A band-filling lower bound for the Kondo lattice model on the square lattice with flux π at n = 1

Spin-½ electrons move on an infinite two-dimensional lattice with sites A and B in each cell. Each site i also has a localized spin ½, labelled i′. Each cell's bonds, with the far end's cell offset in brackets, are of two types:
  α: A–B, B–A(1,0), with t = 1
  β: A–A(0,1), with t = 1; B–B(0,1), with t = −1
Each site has four bonds.

  H = −Σ_bonds t T_ij + Σ_sites J_K S_i·S_i′,

with T_ij = Σ_σ (c†_iσ c_jσ + h.c.), n_i = n_i↑ + n_i↓ and S_i the spin at i. Here J_K = 3. There is n = 1 electron per site, and e is the ground-state energy per site. How well does Pauli's principle for composite fermions bound e?

Bounds are rounded outwards (lower ones down, upper ones up). Gaps and percentages come from the printed numbers.

All sites are equivalent, so a ground state averaged over lattice symmetries and spin rotations has ⟨n_iσ⟩ = 1/2. Let F_i = (S_i′·σ)c_i, with σ the Pauli matrices, and y = S_i·S_i′. Summed over spin, c†F = 2y and F†F = (3/4)n_i − 2y. The mean anticommutators are 1 for c and 3/4 − 2⟨y⟩ for F, with no cross term, and ⟨y⟩ ≥ −3/4 makes the latter at most 9/4. For any μ and λ, H − (μ − 3λ/4)N is a quadratic form in (c, F), and each level ε of the hopping matrix gives it the block [[ε − μ, 0.75 + λ/2], [0.75 + λ/2, λ]]. Since 0 ≤ A†A ≤ {A, A†} for any sum A of these operators, the matching block of occupations lies between 0 and diag(1, 9/4). Its least energy f is the sum of the negative eigenvalues of that diagonal matrix times the form's block. They solve E² − τE + D = 0, with τ the product's trace and D its determinant. With both spins,
  e ≥ μ − 0.75λ + 2 avg f(ε),
where avg is the mean over the levels.

At wave vector k the levels solve ε² − 4 − 2 cos k₁ − 2 cos 2k₂ = 0. Let w sum the products of t over the walks of j steps from A to each site. By j:
    1: 1 on B(−1,0), A(0,−1), B, A(0,1). Σw² = 4.
    2: 4 on A; 1 on A(−1,0), A(0,−2), A(0,2), A(1,0). Σw² = 20.
    3: 5 on B(−1,0), A(0,−1), B, A(0,1); 1 on B(−2,0), B(−1,−2), A(−1,−1), A(−1,1), B(−1,2), A(0,−3), B(0,−2), B(0,2), A(0,3), A(1,−1), B(1,0), A(1,1). Σw² = 112.
    4: 20 on A; 8 on A(−1,0), A(0,−2), A(0,2), A(1,0); 2 on A(−1,−2), A(−1,2), A(1,−2), A(1,2); 1 on A(−2,0), A(0,−4), A(0,4), A(2,0). Σw² = 676.
    5: 28 on 4 sites; 10 on 8 sites; 9 on 4 sites; 2 on 8 sites; 1 on 12 sites. Σw² = 4304.
    6: 112 on A; 57 on 4 sites; 24 on 4 sites; 12 on 4 sites; 3 on 8 sites; 1 on 4 sites. Σw² = 28496.
The moment M_j = avg ε^j is (−1)^j w at the start, and M_2j = Σw². So M_2 = 4, M_4 = 20, M_6 = 112 and M_8 = 676, and odd ones vanish.

A site's |t| add up to 4, so x = ε/4 lies in [−1, 1], and any polynomial p(x) ≤ f there gives a bound. It suffices that p ≤ 0, p ≤ τ and p² − τp + D ≥ 0, which exact root isolation confirms. The mean of x^j is M_j/4^j.
  μ = −0.5, λ = 0.2: τ = ε + 0.95, D = 0.45ε − 1.400625, p = −1.234x² + 1.969x − 0.838, and −0.65 + 2(−0.838 − 1.234 × 0.25) gives e ≥ −2.9430.
  μ = −0.4, λ = 0.3: τ = ε + 1.075, D = 0.675ε − 1.5525, p = −0.013x⁴ − 0.287x³ − 1.262x² + 2.223x − 0.837, and −0.625 + 2(−0.837 − 1.262 × 0.25 − 0.013 × 0.078125) gives e ≥ −2.9321.
  μ = −0.5, λ = 0.3: τ = ε + 1.175, D = 0.675ε − 1.485, p = −1.025x⁶ − 0.716x⁵ + 0.67x⁴ + 0.129x³ − 1.414x² + 2.109x − 0.771, and −0.725 + 2(−0.771 − 1.414 × 0.25 + 0.67 × 0.078125 − 1.025 × 7/256) gives e ≥ −2.9254.
For the last, with each entry rounded from its exact value:
ε | τ | D | roots | f | p
−4 | −2.825 | −4.185 | −3.898, 1.073 | −3.898 | −4.062
−3 | −1.825 | −3.510 | −2.996, 1.171 | −2.996 | −3.003
−2 | −0.825 | −2.835 | −2.146, 1.321 | −2.146 | −2.147
−1 | 0.175 | −2.160 | −1.385, 1.560 | −1.385 | −1.386
0 | 1.175 | −1.485 | −0.765, 1.940 | −0.765 | −0.771
1 | 2.175 | −0.810 | −0.324, 2.499 | −0.324 | −0.328
2 | 3.175 | −0.135 | −0.042, 3.217 | −0.042 | −0.050
3 | 4.175 | 0.540 | 0.134, 4.041 | 0 | −0.071
4 | 5.175 | 1.215 | 0.247, 4.928 | 0 | −1.018

Upper bounds come from trial states. Uncorrelated sites, filled at random so as to minimize just the on-site terms, have energy −2.25. A Fermi sea among frozen local spins (hardly any net spin) gives e ≤ −2.0743. Separate strips holding 3/4 of the bonds, in matrix-product states of bond dimension 120, give e ≤ −2.5985. A gap is the distance from a lower bound to −2.5985, relative to the energy −2.25 + 2.5985 = 0.3485 gained over the uncorrelated sites.

Higher degrees use longer walks:
highest degree allowed | μ | λ | lower bound | gap | seconds
2 | −0.5 | 0.2 | −2.9430 | 99% | 0.2
4 | −0.4 | 0.3 | −2.9321 | 96% | 0.2
6 | −0.5 | 0.3 | −2.9254 | 94% | 0.3
8 | −0.46 | 0.26 | −2.9148 | 91% | 0.3
12 | −0.45 | 0.26 | −2.9142 | 91% | 0.4
16 | −0.46 | 0.26 | −2.9140 | 91% | 0.8
24 | −0.46 | 0.26 | −2.9136 | 90% | 2

Bounding the two parts of H separately gives −1.9170 for the free band (at degree 24) and −2.25 for the on-site term, or −4.1670 together, a gap of 450%. The table's last row closes 80% of that. With λ = 0, which leaves out the identity for F†F, degree 24 gives −2.9914 in place of −2.9136.

Anderson's bound instead spreads one cell of H over equivalent terms of an operator h on the sites A00 B00 B01 A10, numbered from 1, and takes its lowest level over all particle numbers. Symmetries may change signs of c, so within a type a hopping on a bond of opposite t counts with a minus sign. Sites are named by position, so B10 is site B of cell (1,0). The best weights round to
  h = −2(T_12 + T_24)/2 + 2 T_23 + 5.75 S_2·S_2′ + 0.25 S_3·S_3′.
With 0, 1, 2, … electrons the lowest levels are about 0.00, −5.42, −6.076, −6.096, −6.096, −6.096, −6.076, −5.42, 0.00. The proved minimum gives e ≥ −6.0957/2 ≥ −3.0479.
Below, J_K varies, and new upper bounds are from mean-field states or uncorrelated sites.
J_K | separate parts | degree 24 | cluster | upper bound
0.75 | −2.4795 | −1.9918 | −2.4748 | −1.9270
1.5 | −3.0420 | −2.2039 | −2.5683 | −1.9584
3 | −4.1670 | −2.9136 | −3.0479 | −2.5985
6 | −6.4170 | −4.8388 | −4.8553 | −4.5000
12 | −10.9170 | −9.1620 | −9.1693 | −9.0000
The cluster never beats the degree-24 bound here.

Result: −2.9136 ≤ e ≤ −2.5985, a gap of 90%. The lower bound comes from band filling at degree 24, by a separate certificate that is not shown.